Magnetization steps of spins 1/2 on a pair of 6-rings joined by one bond

All 12 sites have spin s = 1/2. H = Σ J Sᵢ·Sⱼ over 13 bonds:
J = 3 on 1–2, 1–6, 2–3, 3–4, 4–5, 5–6, 7–8, 7–12, 8–9, 9–10, 10–11, 11–12
J = 1 on 1–7
Bound the lowest energy E(S) of each total spin. With M the total Sᶻ, which M are provably the ground state's in H − hM?

Bounds on E(S) are rounded outwards (lower ones down, upper ones up), and the largest ε is rounded up. Gaps, steps and percentages come from the printed numbers.

The polarized state has E(6) = 12×0.75 + 0.25 = 9.25. A magnon Σ uᵢS⁻ᵢ lowers this by ε if εuᵢ = Σⱼ J sⱼ(uᵢ − uⱼ). Here Σⱼ J sⱼ is 3.5 on {1,7} and 3 on {2…6,8…12}, which leads to ε(ε − 3/2)³(ε − 9/2)³(ε − 6)(ε⁴ − 13ε³ + (207/4)ε² − (243/4)ε + 27/4) = 0. The largest ε is the top root of ε⁴ − 13ε³ + (207/4)ε² − (243/4)ε + 27/4, just under 6.2346. Magnons are bosons whose hard cores and SᶻSᶻ repulsion (J > 0) only raise the energy, so E(6 − k) ≥ 9.25 − 6.2346k, and ε is the saturation field.

For S = 2, split H − 6M into solvable pieces, whose minima add up to a lower bound. S(A) sums the spins on the sites A, and a ⊗ b → c gives the sizes of two spins and of their sum. M′ is a piece's own M:
  2.4 S₁·S₂ − 2.4M′ is least at 1/2 ⊗ 1/2 → 0: 2.4×(−0.75) − 2.4×0 = −1.8; likewise S₁·S₆, S₇·S₈ and S₇·S₁₂
  0.6 S₁·S₇ − 0.6M′ is least at 1/2 ⊗ 1/2 → 0: 0.6×(−0.75) − 0.6×0 = −0.45
  3 S₂·S₃ − 3M′ is least at 1/2 ⊗ 1/2 → 0: 3×(−0.75) − 3×0 = −2.25; likewise S₅·S₆, S₈·S₉ and S₁₁·S₁₂
  3 S₃·S₄ − 3M′ is least at 1/2 ⊗ 1/2 → 0: 3×(−0.75) − 3×0 = −2.25; likewise S₄·S₅, S₉·S₁₀ and S₁₀·S₁₁
  0.4 S₁·S(2,6) − 0.6M′ is least at 1/2 ⊗ 1 → 1/2: 0.4×(−1) − 0.6×(1/2) = −0.7; likewise S₇·S(8,12)
  0.2 S₁·S(2,6,7) is least at 1/2 ⊗ 3/2 → 1: 0.2×(−1.25) = −0.25; likewise S₇·S(1,8,12)
Bonds in several pieces get their full J: 2.4 + 0.4 + 0.2 = 3 on 1–2; 0.6 + 2×0.2 = 1 on 1–7 (and bonds equivalent by symmetry). The pieces' fields total 2×2.4 + 2×0.6 = 6 on 1, 7; 3 + 2.4 + 0.6 = 6 on 2, 6, 8, 12; 2×3 = 6 on 3, 4, 5, 9, 10, 11. The sum is −4×1.8 − 0.45 − 4×2.25 − 4×2.25 − 2×0.7 − 2×0.25 = −27.55, so at M = S, E(S) ≥ −27.55 + 6S.

A moment bound minimizes ⟨H⟩ requiring only ⟨O†O⟩ ≥ 0 for spin polynomials O of a given degree (at degree 3, scalars and vectors on connected sites), and that S² acts as S(S+1) in the moments used. From degree 2 it also uses two facts about a sector's lowest state: ⟨[H, Sᵢ·Sⱼ×Sₖ]⟩ = 0, and ⟨[O, [H, O]]⟩ ≥ 0 for O = Σ c Sᵢ·Sⱼ. At S = 2 the sizes are 19 (<0.1 s), 290 (0.3 s) and 421 (0.4 s) moments. Certified bounds on E(S), with the pieces retuned for each S:
S | multiplets | magnons ≥ | pieces ≥ | degree 1 ≥ | degree 2 ≥ | degree 3 ≥ | trial ≤
5 | 11 | 3.015 | 2.750 | −12.420 | 3.015 | 3.015 | 3.016
4 | 54 | −3.220 | −3.550 | −17.544 | −3.156 | −2.983 | −2.940
3 | 154 | −9.454 | −9.550 | −21.638 | −8.511 | −8.197 | −7.967
2 | 275 | −15.689 | −15.550 | −24.703 | −12.822 | −12.738 | −12.716
1 | 297 | −21.923 | −18.250 | −26.740 | −15.416 | −15.235 | −14.929
0 | 132 | −28.158 | −18.250 | −27.751 | −16.848 | −16.848 | −16.847

Relative to the spectrum's width, about 9.25 + 16.847 = 26.097, the worst gaps to the trial energies are 43% for magnons (at S = 0), 13% for pieces (at S = 1), 59% for degree 1 (at S = 5), 2.1% for degree 2 (at S = 3) and 1.2% for degree 3 (at S = 1).

M = S is lowest wherever its trial energy − hS is below the lower bound − hS′ of every other spin S′. That proves these steps below saturation:
  M = 0 between h = 0 and −15.235 + 16.847 = 1.612
  M = 1 between h = −14.929 + 16.848 = 1.919 and −12.738 + 14.929 = 2.191
  M = 2 between h = −12.716 + 15.235 = 2.519 and −8.197 + 12.716 = 4.519
  M = 3 between h = −7.967 + 12.738 = 4.771 and −2.983 + 7.967 = 4.984
  M = 4 between h = −2.94 + 8.197 = 5.257 and 3.015 + 2.94 = 5.955
  M = 5 between h = 3.016 + 2.983 = 5.999 and 9.25 − 3.016 = 6.234
The widest of these, at 1/3 of the full M, spans 32% of the saturation field. The graph is bipartite, so Lieb–Mattis gives S = 0 at h = 0 without any numerics.